Interstitial ordering on the simple cubic lattice, with V₁, V₂ and V₄

The infinite simple cubic lattice consists of the integer points (x, y, z), with metric R² = x² + y² + z². Each site has an occupation n = 0 or 1, and H = Σ V nᵢnⱼ, counting each pair once, with couplings labelled by symmetry class. The particles model guest atoms in the tetrahedral holes of an fcc metal, ignoring any lower symmetry of the host.

class | R² | example | pairs per site
1 | 1 | (0,0,0) to (1,0,0) | 3
2 | 2 | (0,0,0) to (1,1,0) | 6
4 | 4 | (0,0,0) to (2,0,0) | 3

Bound the least energy per site E₀ at each filling θ from 0 to 1/2, for (V₁, V₂, V₄) = (−5, 3, 1), (10, 6, 3), (6, 3, −1) and (5, 2, 1).

With spatial averages θ = ⟨n⟩ and P = ⟨nᵢnⱼ⟩, the energy per site is E = 3V₁P₁ + 6V₂P₂ + 3V₄P₄. An inequality that holds in every state of a small cluster can be averaged over all the cluster's symmetry images. That makes it a linear constraint on these moments in any configuration, periodic or not. Below, a, b, c, … are the values on a cluster's sites, in order, and brackets give the classes of their pairs. Coexisting domains of two structures attain the chord between their points (θ, E). Kanamori's method proves a chord to be E₀ by writing E minus the chord as a sum of nonnegative terms.

For (−5, 3, 1), E = −15P₁ + 18P₂ + 3P₄. A search of periodic cells suggests these structures, with moments (θ, P₁, P₂, P₄):
I: the empty lattice; (0, 0, 0, 0); E = 0
II: particles only where 2y − z ≡ 0 mod 5 (5-site cell); (1/5, 1/15, 0, 1/15); E = −4/5
III: particles only at (0,0,0), (0,1,2), with periods (1,0,0), (0,2,2), (0,2,−2) (8-site cell); (1/4, 1/8, 1/24, 1/12); E = −7/8
IV: particles only where 3y + z ≡ 0, 1 mod 6 (6-site cell); (1/3, 1/6, 1/18, 2/9); E = −5/6
V: particles only where z ≡ 0 mod 2 (2-site cell); (1/2, 1/3, 1/6, 1/2); E = −1/2

On the tetrahedron a (0,0,0), b (1,0,0), c (0,1,0), d (0,0,1) [ab, ac, ad in class 1; bc, bd, cd in 2], the integer N = b+c+d−a has ⟨N⟩ = 2θ and ⟨N²⟩ = 4θ − 6P₁ + 6P₂, so N(N−1) ≥ 0 gives L₁ = θ − 3P₁ + 3P₂ ≥ 0.
On the centred octahedron a (0,0,−1), b (0,−1,0), c (−1,0,0), d (0,0,0), e (1,0,0), f (0,1,0), g (0,0,1) [ad, bd, cd, de, df, dg in 1; ab, ac, ae, af, bc, be, bg, cf, cg, ef, eg, fg in 2; ag, bf, ce in 4], N = a+b+c−2d+e+f+g has ⟨N⟩ = 4θ and ⟨N²⟩ = 10θ − 24P₁ + 24P₂ + 6P₄, so N(N−1) ≥ 0 gives L₂ = θ − 4P₁ + 4P₂ + P₄ ≥ 0.
Chord I–II is exact, as E + 4θ = L₁ + 3L₂ + 3P₂ ≥ 0.
On the sites of L₂, N = a+b+c−d+e+f+g has ⟨N⟩ = 5θ and ⟨N²⟩ = 7θ − 12P₁ + 24P₂ + 6P₄, so (N−1)(N−2) ≥ 0 gives L₃ = 1 − 4θ − 6P₁ + 12P₂ + 3P₄ ≥ 0.
Chord II–III is exact, as E − (−(3/2)θ − 1/2) = 2L₁ + (3/2)L₂ + (1/2)L₃ ≥ 0.
On the sites of L₂, N = a+b+c−2d+e+f+g has ⟨N⟩ = 4θ and ⟨N²⟩ = 10θ − 24P₁ + 24P₂ + 6P₄, so (N−1)(N−2) ≥ 0 gives L₄ = 1 − θ − 12P₁ + 12P₂ + 3P₄ ≥ 0.
Chord III–IV is exact, as E − ((1/2)θ − 1) = 2L₁ + (1/2)L₃ + (1/2)L₄ ≥ 0.
On the regular tetrahedron a (0,0,0), b (1,1,0), c (1,0,1), d (0,1,1) [all pairs in class 2], N = a+b+c+d has ⟨N⟩ = 4θ and ⟨N²⟩ = 4θ + 12P₂, so (N−1)(N−2) ≥ 0 gives L₅ = 1 − 4θ + 6P₂ ≥ 0.
Chord IV–V is exact, as E − (2θ − 3/2) = L₁ + L₄ + (1/2)L₅ ≥ 0.

So at chemical potential μ the ground state has θ = 1/5 for −4 < μ < −3/2, θ = 1/4 for −3/2 < μ < 1/2 and θ = 1/3 for 1/2 < μ < 2. A linear program at fixed θ also bounds E₀, starting from the range that the one-site moment leaves each term alone (Fréchet's inequalities). The table gives its bound at the θ of II, III, IV and V as larger clusters are admitted, and the worst gap there, relative to the 2 by which V beats a random arrangement with the same θ, which has E = 3/2.

θ | 1/5 | 1/4 | 1/3 | 1/2 | gap
each term alone (Fréchet) | −3 | −15/4 | −5 | −15/2 | 350%
plus L on ≤ 4 sites | −1 | −5/4 | −3/2 | −2 | 75%
plus L on ≤ 7 sites | −4/5 | −7/8 | −5/6 | −1/2 | 0

For (10, 6, 3), E = 30P₁ + 36P₂ + 9P₄. The candidates are:
I: θ = 0, E = 0
VI: particles only where 3x + y + 2z ≡ 0 mod 7 (7-site cell); (1/7, 0, 0, 0); E = 0
VII: particles only at (0,0,0), with periods (1,1,1), (1,−1,1), (−1,1,1) (4-site cell); (1/4, 0, 0, 1/4); E = 9/4
VIII: particles only where 3x + y + 2z ≡ 0, 2 mod 7 (7-site cell); (2/7, 1/21, 1/21, 1/21); E = 25/7
IX: particles only at (0,0,0), (2,1,0), (1,2,0), (2,0,1), (0,1,1), (1,0,2), with periods (1,1,1), (−1,3,−1), (−1,−1,3) (16-site cell); (3/8, 1/16, 1/8, 1/8); E = 15/2
X: particles only where 3x + y + 2z ≡ 0, 1, 3 mod 7 (7-site cell); (3/7, 1/7, 1/7, 1/7); E = 75/7
XI: particles only where y + z ≡ 0 mod 2 (2-site cell); (1/2, 1/6, 1/6, 1/2); E = 31/2

Chord I–VI is exact, as E = 30P₁ + 36P₂ + 9P₄ ≥ 0.
On the sites of L₂, N = a+b+c+d+e+f+g has ⟨N⟩ = 7θ and ⟨N²⟩ = 7θ + 12P₁ + 24P₂ + 6P₄, so (N−1)(N−2) ≥ 0 gives L₆ = 1 − 7θ + 6P₁ + 12P₂ + 3P₄ ≥ 0.
Chord VI–VII is exact, as E − (21θ − 3) = 3L₆ + 12P₁ ≥ 0.
On the sites of L₂, N = a+b+c+2d+e+f+g has ⟨N⟩ = 8θ and ⟨N²⟩ = 10θ + 24P₁ + 24P₂ + 6P₄, so (N−2)(N−3) ≥ 0 gives L₇ = 1 − 5θ + 4P₁ + 4P₂ + P₄ ≥ 0.
Chord VII–VIII is exact, as E − (37θ − 7) = L₆ + 6L₇ ≥ 0.
On the sites of L₂, N = a+b+c+d+e+f+g has ⟨N⟩ = 7θ and ⟨N²⟩ = 7θ + 12P₁ + 24P₂ + 6P₄, so (N−2)(N−3) ≥ 0 gives L₈ = 3 − 14θ + 6P₁ + 12P₂ + 3P₄ ≥ 0.
Chord VIII–IX is exact, as E − (44θ − 9) = 6L₇ + L₈ ≥ 0.
On the sites of L₂, N = a+b+c+2d+e+f+g has ⟨N⟩ = 8θ and ⟨N²⟩ = 10θ + 24P₁ + 24P₂ + 6P₄, so (N−3)(N−4) ≥ 0 gives L₉ = 6 − 23θ + 12P₁ + 12P₂ + 3P₄ ≥ 0.
Chord IX–X is exact, as E − (60θ − 15) = L₈ + 2L₉ ≥ 0.
On the sites of L₂, N = a+b+c+d+e+f+g has ⟨N⟩ = 7θ and ⟨N²⟩ = 7θ + 12P₁ + 24P₂ + 6P₄, so (N−3)(N−4) ≥ 0 gives L₁₀ = 2 − 7θ + 2P₁ + 4P₂ + P₄ ≥ 0.
Chord X–XI is exact, as E − (67θ − 18) = 2L₉ + 3L₁₀ ≥ 0.
So θ = 1/7 for 0 < μ < 21, θ = 1/4 for 21 < μ < 37, θ = 2/7 for 37 < μ < 44, θ = 3/8 for 44 < μ < 60 and θ = 3/7 for 60 < μ < 67. At θ = 1/2 the linear program's bound, with Fréchet's inequalities always kept, drops from 31/2 to 27/2 without L₉ and 15 without L₁₀. No other single L matters there.

For (6, 3, −1), E = 18P₁ + 18P₂ − 3P₄. The candidates are:
I: θ = 0, E = 0
VII: θ = 1/4, E = −3/4
XI: θ = 1/2, E = 9/2

On (0,0,0), (2,0,0) [in class 4], L₁₁ = ⟨b(1−a)⟩ = θ − P₄ ≥ 0.
Chord I–VII is exact, as E + 3θ = 3L₁₁ + 18P₁ + 18P₂ ≥ 0.
On the square a (0,0,0), b (1,0,0), c (0,1,0), d (1,1,0) [ab, ac, bd, cd in 1; ad, bc in 2], N = a+b+c+d has ⟨N⟩ = 4θ and ⟨N²⟩ = 4θ + 8P₁ + 4P₂, so (N−1)(N−2) ≥ 0 gives L₁₂ = 1 − 4θ + 4P₁ + 2P₂ ≥ 0.
Chord VII–XI is exact, as E − (21θ − 6) = (3/2)L₅ + 3L₁₁ + (9/2)L₁₂ ≥ 0.
So θ = 1/4 for −3 < μ < 21.

For (5, 2, 1), E = 15P₁ + 12P₂ + 3P₄. The candidates are:
I: θ = 0, E = 0
VI: θ = 1/7, E = 0
VII: θ = 1/4, E = 3/4
XII: particles only where x + y − z ≡ 0 mod 3 (3-site cell); (1/3, 0, 1/6, 0); E = 2
IX: θ = 3/8, E = 45/16
XIII: particles only where x + 2y − z ≡ 0, 2 mod 5 (5-site cell); (2/5, 1/15, 1/6, 2/15); E = 17/5
XI: θ = 1/2, E = 6

Chord I–VI is exact, as E = 15P₁ + 12P₂ + 3P₄ ≥ 0.
Chord VI–VII is exact, as E − (7θ − 1) = L₆ + 9P₁ ≥ 0.
Chord VII–XII is exact, as E − (15θ − 3) = 3L₇ + 3P₁ ≥ 0.
On the sites of L₂, N = a+b+c+3d+e+f+g has ⟨N⟩ = 9θ and ⟨N²⟩ = 15θ + 36P₁ + 24P₂ + 6P₄, so (N−3)(N−4) ≥ 0 gives L₁₃ = 2 − 8θ + 6P₁ + 4P₂ + P₄ ≥ 0.
Chord XII–IX is exact, as E − ((39/2)θ − 9/2) = (3/2)L₇ + (3/2)L₁₃ ≥ 0.
Chord IX–XIII is exact, as E − ((47/2)θ − 6) = (1/2)L₉ + (3/2)L₁₃ ≥ 0.
On (0,0,0), (1,0,0), (2,0,0) [ab, bc in 1; ac in 4], (a+b+c−1)(a+b+c−2) ≥ 0 gives L₁₄ = 1 − 3θ + 2P₁ + P₄ ≥ 0.
On the sites of L₂, N = a+b+c+3d+e+f+g has ⟨N⟩ = 9θ and ⟨N²⟩ = 15θ + 36P₁ + 24P₂ + 6P₄, so (N−4)(N−5) ≥ 0 gives L₁₅ = 10 − 33θ + 18P₁ + 12P₂ + 3P₄ ≥ 0.
On a cluster of 17 sites, optimized weights (not listed), checked on all 2¹⁷ states, give L₁₆ = 9 − 33θ + 23P₁ + 14P₂ + 3P₄ ≥ 0.
Chord XIII–XI is not proved: E − (26θ − 191/27) = (11/18)L₉ + (1/9)L₁₄ + (7/54)L₁₅ + (2/9)L₁₆ ≥ 0 falls 2/27 short, at moments (25/54, 17/162, 77/324, 29/162) for which no structure was found.
So θ = 1/7 for 0 < μ < 7, θ = 1/4 for 7 < μ < 15, θ = 1/3 for 15 < μ < 39/2 and θ = 3/8 for 39/2 < μ < 47/2. This leaves out the structures next to an unproved chord. At θ = 1/2 the linear program's bound drops from 6 to 59/10 without L₁₅. No other single L matters there.

The searches whose results were kept took 2 s.